Cutting a C₁₂H₈ hydrocarbon with one square and two pentagons into fragments: lower bounds in the Hubbard model

The molecule is C₁₂H₈, with the SMILES C=CC1=CC2=C1C1=CC=CC1=C2. Its 12 carbons, numbered in that order, have one π orbital each, and the 14 bonds are 1–2–…–12, 3–6, 5–12 and 7–11. The Hamiltonian is H = −t Σ hᵢⱼ + U Σ nᵢ↑nᵢ↓, where hᵢⱼ = Σσ (c†ᵢσ cⱼσ + h.c.) hops along a bond. Here t = 1 and U = 4, so energies are in units of t.

We bound E₀, the lowest energy of this finite lattice model with 12 π electrons, using interacting pieces of at most six atoms.

Bounds are rounded outwards (lower ones down, upper ones up), unless marked “about”. Gaps and percentages come from the printed numbers.

From above, the best determinant found, which breaks spin symmetry with |n↑ − n↓| up to 0.88, gives −6.009 and a Lanczos vector of spin 0 over 853,776 determinants gives E₀ ≤ −7.308, with a hopping energy of −12.3. For a lower bound, put xᵢ = nᵢ − 1 and qᵢ = xᵢ²/2. Since Σxᵢ = 0, the on-site terms equal 4Σqᵢ, and any multiple μΣxᵢ can be subtracted. If H is cut into pieces, E₀ is at least the sum of their lowest eigenvalues, each taken over all electron numbers N and spins S (Anderson's bound).

Start with the squares and pentagons with linking pieces. A linking piece is a bond that those rings miss, with its neighbours if that makes at most six. Each term is shared equally among those of the four pieces that contain it. Here μ = 0.

piece | how many | N, S | energy ≥
−(h₁₂ + h₂₃) − (1/2)(h₃₄ + h₃₆) + 4(q₁ + q₂) + 2(q₃ + q₄) + (4/3)q₆ | 1 | 5, 1/2 | −1.896
−(1/2)(h₃₄ + h₃₆ + h₅₆) − h₄₅ + 2(q₃ + q₄ + q₅) + (4/3)q₆ | 1 | 4, 0 | −1.781
−(1/2)(h₅₆ + h₇,₁₁) − (h₅,₁₂ + h₆₇ + h₁₁,₁₂) + 2(q₅ + q₇ + q₁₁) + (4/3)q₆ + 4q₁₂ | 1 | 5, 1/2 | −3.066
−(h₇₈ + h₈₉ + h₉,₁₀ + h₁₀,₁₁) − (1/2)h₇,₁₁ + 2(q₇ + q₁₁) + 4(q₈ + q₉ + q₁₀) | 1 | 5, 1/2 | −2.801

So E₀ ≥ −1.896 − 1.781 − 3.066 − 2.801 = −9.544. The pieces' ground states disagree: ⟨h₃₄⟩ is 0.21 in {3, 4, 5, 6} but 0.84 in {1, 2, 3, 4, 6} (the trial state has 0.93), and ⟨q₆⟩ is 0.069 in {1, 2, 3, 4, 6} but 0.165 in {5, 6, 7, 11, 12} (the trial state has 0.114). Moving a little of a term to the piece where it contributes the higher energy raises the sum.

The next table tunes the shares, then adds a free-electron piece that spans the whole graph (its minimum is −Σ|one-electron levels|), and then lets overlapping pieces trade terms Sᵢ·Sⱼ, xᵢxⱼ and longer hops that cancel in the sum. Each entry has its own tuned μ. A piece that lies inside a larger one is dropped.

pieces | how many | atoms in each | equal | tuned | free piece | trades | gap/hopping energy | seconds
bonds | 14 | 2 | −18.58 | −18.47 | −13.01 | −13.01 | 46% | 4.4
stars (an atom and its neighbours) | 11 | 3–4 | −10.94 | −9.44 | −9.43 | −9.29 | 16% | 5.7
connected triples | 21 | 3 | −12.32 | −11.18 | −10.55 | −10.41 | 25% | 13
squares and pentagons with linking pieces | 4 | 4–5 | −9.55 | −9.17 | −9.12 | −8.99 | 14% | 4.5
connected sets of four | 34 | 4 | −12.06 | −9.13 | −9.13 | −8.63 | 11% | 41
bonds with all their neighbours | 11 | 4–6 | −10.38 | −8.62 | −8.62 | −8.07 | 6.2% | 51

For the bonds with all their neighbours, the three steps remove 57%, 0% and 18% of the equal shares' gap. The connected sets of four end above the squares and pentagons with linking pieces, although the latter have up to five atoms. Without the free piece, the tuned bonds do worse than simply dropping U, which gives about −15.80.

Here is a whole certificate on the squares and pentagons with linking pieces, with the shares from the column “tuned” rounded. Here μ = 0. A piece's slack is its mean in the trial state less its bound.

piece | copies | N, S | energy ≥ | slack
−(h₁₂ + h₂₃) − 0.3h₃₄ − 0.6h₃₆ + 4(q₁ + q₂) + 3.5q₃ + 0.7q₆ | 1 | 5, 1/2 | −1.822 | 0.268
−0.7h₃₄ − 0.4h₃₆ − h₄₅ − 0.5h₅₆ + 0.5q₃ + 4q₄ + 1.9q₅ + 0.2q₆ | 1 | 4, 0 | −1.759 | 0.394
−0.5h₅₆ − (h₅,₁₂ + h₆₇ + h₁₁,₁₂) − 0.4h₇,₁₁ + 2.1q₅ + 3.1q₆ + 2.4q₇ + 1.8q₁₁ + 4q₁₂ | 1 | 5, 1/2 | −2.737 | 0.779
−(h₇₈ + h₈₉ + h₉,₁₀ + h₁₀,₁₁) − 0.6h₇,₁₁ + 1.6q₇ + 4(q₈ + q₉ + q₁₀) + 2.2q₁₁ | 1 | 5, 1/2 | −2.855 | 0.424

So E₀ ≥ −1.822 − 1.759 − 2.737 − 2.855 = −9.173. The slacks add up to 1.865, which is this certificate's gap, and 42% of that lies in the piece on {5, 6, 7, 11, 12}. The best entry in the table of all the cuts gives −8.07 ≤ E₀ ≤ −7.308.